Exact dimer ground states of a spin-(1, 1, ½, ½) chain with two dimers per cell

Each cell n ∈ ℤ has spins aₙ, bₙ, cₙ and dₙ of lengths 1, 1, ½ and ½ (ħ = 1), in that order. With Tₙ = aₙ + bₙ and Uₙ = cₙ + dₙ,

H = D + λV, D = Σₙ [0.5 Tₙ² + Uₙ²], V = Σₙ [dₙ·Tₙ₊₁ + cₙ·Tₙ + 2 bₙ·Uₙ].

Singlets on these dimers have energy 0. Bracket the range −λ₋ ≤ λ ≤ λ₊ in which no state is lower.

Bounds are rounded outwards (lower ones down, upper ones up), but values after ≈ are rounded to the nearest. Percentages come from the printed bounds.

If C is a spin, or a sum of spins, outside a dimer of total spin T, and has length at most ℓ, then −r T²/2 ≤ C·T ≤ ℓ T²/2, with r = 1 for ℓ = ½ and ℓ + 1 otherwise, the triplet being the worst case. H ≥ 0 as long as each dimer's term in D pays for its terms in λV.

For λ > 0, the terms of V, grouped by dimer, obey (dₙ₋₁ + cₙ)·Tₙ ≥ −2 Tₙ²/2 and 2 bₙ·Uₙ ≥ −4 Uₙ²/2, so λ₊ ≥ 1/2. H is also the sum of the translates of

0.5 T₂² + U₂² + λ[d₁·T₂ + c₂·T₂ + 2 b₂·U₂],

which on d₁…d₂ first turns negative at |λ| = 0.5836 for total spin ½, 0.7253 for 3/2 and 2.1863 for 5/2 (and no sooner for any other), so λ₊ ≥ 0.583.

Any state with ⟨λV⟩ < 0 wins once |λ| > ⟨D⟩/|⟨V⟩|. Trial states that gained little or nothing are left out. As a product state that repeats every two cells, couple a₁ + c₁ (spin 3/2) with b₁ to total spin ½, pointing up, so that ⟨a₁·b₁⟩ = −5/3, ⟨b₁·c₁⟩ = −5/6, ⟨aᶻ₁⟩ = 5/9, ⟨cᶻ₁⟩ = 5/18 and ⟨bᶻ₁⟩ = −1/3; couple a₂ with d₁ to total spin ½, pointing up, so that ⟨d₁·a₂⟩ = −1, ⟨aᶻ₂⟩ = 2/3 and ⟨dᶻ₁⟩ = −1/6; couple b₂ with c₂ + d₂ (spin 1) to a singlet, so that, for example, ⟨b₂·c₂⟩ = −1. Per cell this has ⟨D⟩ = 155/54 and ⟨V⟩ = −71/18, so λ₊ ≤ 155/213 ≈ 0.7277. The best state of a finite run, with singlets elsewhere, gives λ₊ ≤ 0.6948 on a₁…d₁ (total spin 1), 0.6746 on c₁…d₂ (1), 0.6400 on a₁…d₂ (1) and 0.6352 on c₁…d₃ (1). Matrix-product states of bond dimension χ give λ₊ ≤ 2.6927/4.3033 ≤ 0.6258 (χ = 4), 2.3411/3.8907 ≤ 0.6018 (χ = 8) and 2.2243/3.7055 ≤ 0.6003 (χ = 16). Sharing each term among its copies in a cluster, equally or optimally, gives these lower bounds on λ₊:

best cluster tried of each length | equal shares | optimized | short of 0.6003 by | time
d₁…d₂ | 0.583 | 0.583 | 2.9% | 0.04 s
c₁…d₂ | 0.436 | 0.583 | 2.9% | 0.05 s
b₁…d₂ | 0.4999 | 0.5936 | 1.1% | 0.08 s
a₁…d₂ | 0.568 | 0.5939 | 1.1% | 0.3 s
d₁…d₃ | 0.583 | 0.5967 | 0.60% | 0.9 s
d₁…a₄ | 0.583 | 0.5967 | 0.60% | 9 s

So 0.5967 ≤ λ₊ ≤ 0.6003. The lower bound comes from the row d₁…d₃, and the upper from the state with χ = 16, by separate certificates that are not printed.

For λ < 0, the terms of −V, grouped by dimer, obey −(dₙ₋₁ + cₙ)·Tₙ ≥ −Tₙ²/2 and −2 bₙ·Uₙ ≥ −2 Uₙ²/2, so λ₋ ≥ 1. H is also the sum of the translates of

0.5 T₂² + U₂² + λ[d₁·T₂ + c₂·T₂ + 2 b₂·U₂],

which on d₁…d₂ first turns negative at |λ| = 1.3651 for total spin ½, 1.0253 for 3/2, 1.1042 for 5/2 and 1.2500 for 7/2, so λ₋ ≥ 1.025.

As a product state that repeats every cell, couple b₁ + d₁ (spin 3/2) with a₁ to total spin ½, pointing up, so that ⟨a₁·b₁⟩ = −5/3, ⟨a₁·d₁⟩ = −5/6, ⟨bᶻ₁⟩ = 5/9, ⟨dᶻ₁⟩ = 5/18 and ⟨aᶻ₁⟩ = −1/3; point c₁ up. Per cell this has ⟨D⟩ = 19/9 and ⟨V⟩ = 140/81, so λ₋ ≤ 171/140 ≈ 1.2214. Finite runs give λ₋ ≤ 1.2015 on a₁…d₁ (total spin 1), 1.1467 on c₁…d₂ (1), 1.0833 on a₁…d₂ (1) and 1.0730 on c₁…d₃ (1). Matrix-product states give λ₋ ≤ 1.6085/1.5157 ≤ 1.0613 (χ = 8) and 1.4909/1.4140 ≤ 1.0544 (χ = 16). Clusters give these lower bounds on λ₋:

best cluster tried of each length | equal shares | optimized | short of 1.0544 by | time
d₁…d₂ | 1.025 | 1.025 | 2.8% | 0.04 s
d₁…a₃ | 1.025 | 1.025 | 2.8% | 0.05 s
d₁…b₃ | 0.881 | 1.030 | 2.3% | 0.1 s
d₁…c₃ | 1.019 | 1.031 | 2.2% | 0.3 s
d₁…d₃ | 1.025 | 1.036 | 1.7% | 1 s
d₁…a₄ | 1.025 | 1.036 | 1.7% | 9 s

So 1.036 ≤ λ₋ ≤ 1.0544. The lower bound comes from the row d₁…d₃, and the upper from the state with χ = 16, by separate certificates that are not printed.